Onsager's bound for Ir¹⁴⁺

In atomic units and in the continuum, 63 electrons around a fixed charge 77 have H = Σ (pᵢ²/2 − 77/rᵢ) + Σ 1/rᵢⱼ, with 1953 pairs. Bound the lowest energy E.

Final and intermediate bounds are rounded outwards (lower ones down, upper ones up), with their coefficients rounded in the safe direction. Gaps and percentages come from the printed numbers.

1. Bare shells. The repulsion is positive and can be dropped. The levels −5929/(2n²), with 2n² places each, fill as 2, 8, 18, 32, 3, so E ≥ −(5929/2)·(2 + 8/4 + 18/9 + 32/16 + 3/25) ≥ −24080.

2. Screened shells. Let v = δ/(e^(δr) − 1). Lowering the centrifugal 1/r² to v² + δv makes −77v solvable (Eckart), with levels −(77/n − nδ/2)²/2 for all ℓ < n. Once n²δ ≥ 154 a level counts as 0, which is higher. Their filled sum is at least
S = −(77 − δ/2)² − 4(77/2 − δ)² − 9(77/3 − 3δ/2)² − 16(77/4 − 2δ)² = −23716 + 2310δ − 177δ²/2, if δ ≥ 6.16, which unbinds n = 5 and leaves 3 of the 63 at zero energy.
A cloud with potential Q(1/r − v) turns p²/2 − 77/r into Q/77 of the screened operator plus 1 − Q/77 of the bare one, and each is filled separately.

3. One kernel for everything. The kernel w = 1/r − v has a positive Fourier transform (Mathieu's inequality), and w(0) = δ/2. So the w-energy of 63 unit charges and a central −Q, self-energies included, isn't negative: Σ 1/rᵢⱼ ≥ QΣ w(rᵢ) − (63 + Q²)δ/4. Here and below, the rows show the best Q from a scan of integers, and a few others.
Q = 31: E ≥ (31/77)S − (46/77)·24080 − (63/4 + 961/4)δ ≥ −23940 + 674δ − 35.63δ², at least −20760 for δ = 9.5.
Q = 43: E ≥ (43/77)S − (34/77)·24080 − (63/4 + 1849/4)δ ≥ −23880 + 812δ − 49.43δ², at least −20550 for δ = 8.2.
Q = 63: E ≥ (9/11)S − (2/11)·24080 − (63/4 + 3969/4)δ ≥ −23790 + 882δ − 72.41δ², at least −21110 for δ = 6.2.

4. Onsager's inequality. The kernel (1 − e^(−μr))/r < 1/r is positive definite, and completing its square about a potential u(r)/r with u(0) = 0 gives Σ 1/rᵢⱼ ≥ Σ u(rᵢ)/rᵢ − ½∫(u′² + u″²/μ²)dr − 63μ/2. For u = Q(1 − rv) the integral term is Q²(δ + δ³/(5μ²))(15 − π²)/36, and (15 − π²)/36 < 1/7. The best μ/δ is near (4Q²/2205)^(1/3).
Q = 31, μ = 1.2δ: E ≥ (31/77)S − (46/77)·24080 − (961/7 + 961/(35·1.2²) + 63·1.2/2)δ ≥ −23940 + 735.8δ − 35.63δ², at least −20150 for δ = 10.
Q = 47, μ = 1.6δ: E ≥ (47/77)S − (30/77)·24080 − (2209/7 + 2209/(35·1.6²) + 63·1.6/2)δ ≥ −23860 + 1019δ − 54.02δ², at least −19060 for δ = 9.4.
Q = 63, μ = 1.9δ: E ≥ (9/11)S − (2/11)·24080 − (3969/7 + 3969/(35·1.9²) + 63·1.9/2)δ ≥ −23790 + 1231δ − 72.41δ², at least −18560 for δ = 8.5.
Q = 70, μ = 2.1δ: E ≥ (10/11)S − (1/11)·24080 − (4900/7 + 4900/(35·2.1²) + 63·2.1/2)δ ≥ −23750 + 1302δ − 80.46δ², at least −18490 for δ = 8.1.

5. A trial state. For this bound, take the filling 1s² 2p⁶ 2s² 3d¹⁰ 3s² 3p⁶ 4f¹⁴ 4s² 4p⁶ 4d¹⁰ 5g³, which needn't be the atom's own. Average over determinants and drop exchange. By Newton's theorem each pair repels by at most ⟨1/r⟩ of its later member, so each subshell sees a point charge Z* and can be hydrogenic. Within a nodeless one there is a further factor 1 − C(4n, 2n)/16ⁿ, at most 5/8 for 1s, 0.73 for 2p, 0.78 for 3d, 0.81 for 4f and 0.83 for 5g. Some combination of hydrogenic 3d and 4d is orthogonal to the 3d already chosen, and serves as 4d with energy at most −Z*²/32; likewise for 2s, 3s, 3p, 4s and 4p.
1s²: Z* = 77 − 5/16 = 76.6875, energy −2·76.6875²/2 ≤ −5880
2p⁶: Z* = 77 − 2 − 2.5·0.73 = 73.175, energy −6·73.175²/8 ≤ −4015
2s²: Z* = 77 − 8 − 0.5 = 68.5, energy −2·68.5²/8 ≤ −1173
3d¹⁰: Z* = 77 − 10 − 4.5·0.78 = 63.49, energy −10·63.49²/18 ≤ −2239
3s²: Z* = 77 − 20 − 0.5 = 56.5, energy −2·56.5²/18 ≤ −354
3p⁶: Z* = 77 − 22 − 2.5 = 52.5, energy −6·52.5²/18 ≤ −918
4f¹⁴: Z* = 77 − 28 − 6.5·0.81 = 43.735, energy −14·43.735²/32 ≤ −836
4s²: Z* = 77 − 42 − 0.5 = 34.5, energy −2·34.5²/32 ≤ −74
4p⁶: Z* = 77 − 44 − 2.5 = 30.5, energy −6·30.5²/32 ≤ −174
4d¹⁰: Z* = 77 − 50 − 4.5 = 22.5, energy −10·22.5²/32 ≤ −158
5g³: Z* = 77 − 60 − 0.83 = 16.17, energy −3·16.17²/50 ≤ −15
The sum is −15836, and rounding up, E ≤ −15830.

Result: −18490 ≤ E ≤ −15830. Relative to the trial state's total binding, 15830, the gaps are 52.1% (no repulsion), 29.8% (Onsager, one kernel) and 16.8% (Onsager). Screening with Q = 70 closes 67.8% of the first gap.

Uncertified slack: at Q = 70 and δ = 8.1 the true one-particle levels are 1s² −2688, 2s² −487, 2p⁶ −483, 3s² −113, 3p⁶ −108, 3d¹⁰ −99, 4s² −19, 4p⁶ −16, 4d¹⁰ −9.7, 5s² −4.3, 5p⁶ −3.6, 5d⁹ −2.4. They sum to about −11395, against (10/11)S − (1/11)·24080 ≈ −12018, so step 2 loses 623. A numerical mean field with exchange gives −16744, which is 914 below the trial bound. That leaves 1123 of the gap 2660 to Onsager's step and that estimate's own error.

Second case. Onsager's bound for Ac²⁶⁺. 63 electrons around a fixed charge 89 have H = Σ (pᵢ²/2 − 89/rᵢ) + Σ 1/rᵢⱼ, with 1953 pairs.

1. Bare shells. The levels −7921/(2n²), with 2n² places each, fill as 2, 8, 18, 32, 3, so E ≥ −(7921/2)·(2 + 8/4 + 18/9 + 32/16 + 3/25) ≥ −32160.

2. Screened shells. Their filled sum is at least
S = −(89 − δ/2)² − 4(89/2 − δ)² − 9(89/3 − 3δ/2)² − 16(89/4 − 2δ)² = −31684 + 2670δ − 177δ²/2, if δ ≥ 7.12, which unbinds n = 5 and leaves 3 of the 63 at zero energy.

3. One kernel for everything.
Q = 31: E ≥ (31/89)S − (58/89)·32160 − (63/4 + 961/4)δ ≥ −32000 + 674δ − 30.83δ², at least −28320 for δ = 11.
Q = 42: E ≥ (42/89)S − (47/89)·32160 − (63/4 + 1764/4)δ ≥ −31940 + 803.2δ − 41.77δ², at least −28080 for δ = 9.6.
Q = 63: E ≥ (63/89)S − (26/89)·32160 − (63/4 + 3969/4)δ ≥ −31830 + 882δ − 62.65δ², at least −28730 for δ = 7.2.

4. Onsager's inequality. The kernel (1 − e^(−μr))/r < 1/r is positive definite, and completing its square about a potential u(r)/r with u(0) = 0 gives Σ 1/rᵢⱼ ≥ Σ u(rᵢ)/rᵢ − ½∫(u′² + u″²/μ²)dr − 63μ/2. The best μ/δ is near (4Q²/2205)^(1/3).
Q = 31, μ = 1.2δ: E ≥ (31/89)S − (58/89)·32160 − (961/7 + 961/(35·1.2²) + 63·1.2/2)δ ≥ −32000 + 735.8δ − 30.83δ², at least −27610 for δ = 12.
Q = 47, μ = 1.6δ: E ≥ (47/89)S − (42/89)·32160 − (2209/7 + 2209/(35·1.6²) + 63·1.6/2)δ ≥ −31910 + 1019δ − 46.74δ², at least −26360 for δ = 11.
Q = 63, μ = 1.9δ: E ≥ (63/89)S − (26/89)·32160 − (3969/7 + 3969/(35·1.9²) + 63·1.9/2)δ ≥ −31830 + 1231δ − 62.65δ², at least −25790 for δ = 9.8.
Q = 73, μ = 2.1δ: E ≥ (73/89)S − (16/89)·32160 − (5329/7 + 5329/(35·2.1²) + 63·2.1/2)δ ≥ −31770 + 1328δ − 72.59δ², at least −25700 for δ = 9.1.

5. A trial state.
1s²: Z* = 89 − 5/16 = 88.6875, energy −2·88.6875²/2 ≤ −7865
2p⁶: Z* = 89 − 2 − 2.5·0.73 = 85.175, energy −6·85.175²/8 ≤ −5441
2s²: Z* = 89 − 8 − 0.5 = 80.5, energy −2·80.5²/8 ≤ −1620
3d¹⁰: Z* = 89 − 10 − 4.5·0.78 = 75.49, energy −10·75.49²/18 ≤ −3165
3s²: Z* = 89 − 20 − 0.5 = 68.5, energy −2·68.5²/18 ≤ −521
3p⁶: Z* = 89 − 22 − 2.5 = 64.5, energy −6·64.5²/18 ≤ −1386
4f¹⁴: Z* = 89 − 28 − 6.5·0.81 = 55.735, energy −14·55.735²/32 ≤ −1359
4s²: Z* = 89 − 42 − 0.5 = 46.5, energy −2·46.5²/32 ≤ −135
4p⁶: Z* = 89 − 44 − 2.5 = 42.5, energy −6·42.5²/32 ≤ −338
4d¹⁰: Z* = 89 − 50 − 4.5 = 34.5, energy −10·34.5²/32 ≤ −371
5g³: Z* = 89 − 60 − 0.83 = 28.17, energy −3·28.17²/50 ≤ −47
The sum is −22248, and rounding up, E ≤ −22240.

Result: −25700 ≤ E ≤ −22240. Relative to the trial state's total binding, 22240, the gaps are 44.6% (no repulsion), 26.3% (Onsager, one kernel) and 15.6% (Onsager). Screening with Q = 73 closes 65.1% of the first gap.

Uncertified slack: at Q = 73 and δ = 9.1 the true one-particle levels are 1s² −3637, 2s² −692, 2p⁶ −686, 3s² −184, 3p⁶ −179, 3d¹⁰ −168, 4s² −47, 4p⁶ −43, 4d¹⁰ −35, 4f¹⁴ −23, 5s² −16, 5p¹ −14. They sum to about −16966, against (73/89)S − (16/89)·32160 ≈ −17852, so step 2 loses 886. A numerical mean field with exchange gives −23448, which is 1208 below the trial bound. That leaves 1366 of the gap 3460 to Onsager's step and that estimate's own error.